Proving the ground-state spin of a seven-site cluster with nine bonds as a hopping varies

The seven sites have one orbital each, and the nine bonds are 1–2–…–7, 1–5, 2–6 and 4–6. The Hamiltonian is H = −t Σ hᵢⱼ + U Σ nᵢ↑nᵢ↓, where hᵢⱼ = Σσ (c†ᵢσ cⱼσ + h.c.) hops along a bond. Here t = 1 and U = 4, so energies are in units of t.

Let H(λ) be this Hamiltonian with the hopping on 1–5 multiplied by λ. E(S) is the finite model's lowest energy with four electrons and total spin S. Which spin is lowest at each point of 0.6 ≤ λ ≤ 1.2?

Lower bounds are rounded down, intervals where the spin is proved are rounded inwards, and those that contain a crossing outwards. Percentages come from the printed intervals.

Values on a grid prove nothing in between, but each E is a minimum of functions linear in λ, and so is concave. It therefore lies above the chord through any two lower bounds, between their points, and below the straight line ⟨H(λ)⟩ of any one trial state, whose slope is that state's hopping energy on the scaled bonds per unit λ. The lower bounds below come from verified Cholesky factorizations (the numbers of multiplets are 196 for S = 0 and 210 for S = 1; 0.2 s in all), and the lines from the lowest state at each point, rounded upwards.

λ | E(0) ≥ | line above E(0) | E(1) ≥ | line above E(1) | other spins ≥
0.6 | −5.9191 | −5.8908 − 0.0469λ | −5.8186 | −5.6767 − 0.2362λ | −4.5335
0.9 | −5.9642 | −5.7325 − 0.2572λ | −5.9548 | −5.3556 − 0.6656λ | −4.6845
0.925 | −5.9709 | −5.7156 − 0.2758λ | −5.9718 | −5.3292 − 0.6945λ | −4.6985
1.2 | −6.0777 | −5.4533 − 0.5202λ | −6.1961 | −5.1027 − 0.911λ | −4.8637

The lines above E(0) from λ = 0.6 and 0.9 meet at λ ≈ 0.7527, at a height of −5.9261. The nearest rival chord, under E(1), is at −5.8879 there and clears both ends too, so S = 0 on that whole interval. Between λ = 0.9 and 0.925, the chord under E(1) minus the line −5.7325 − 0.2572λ above E(0) goes from 0.00918 to −0.00139, which gives S = 0 from 0.9 up to 0.921. The points were chosen one at a time, each near the middle of a long stretch that was still open. Using every interval's chords and the lines from its two ends, they decide this much:

point added | proved | share of the range left open
0.6 and 1.2 | S = 0 on (0.6, 0.772); S = 1 on (1.018, 1.2) | 41%
0.9 | S = 0 on (0.6, 0.916); S = 1 on (0.934, 1.2) | 3.0%
0.925 | S = 0 on (0.6, 0.9223); S = 1 on (0.9234, 1.2) | 0.18%

The singlet and the triplet cross somewhere in 0.9223 ≤ λ ≤ 0.9234. At λ = 0.925 their lines' slopes are −0.2758 and −0.6945, so raising λ favours the triplet.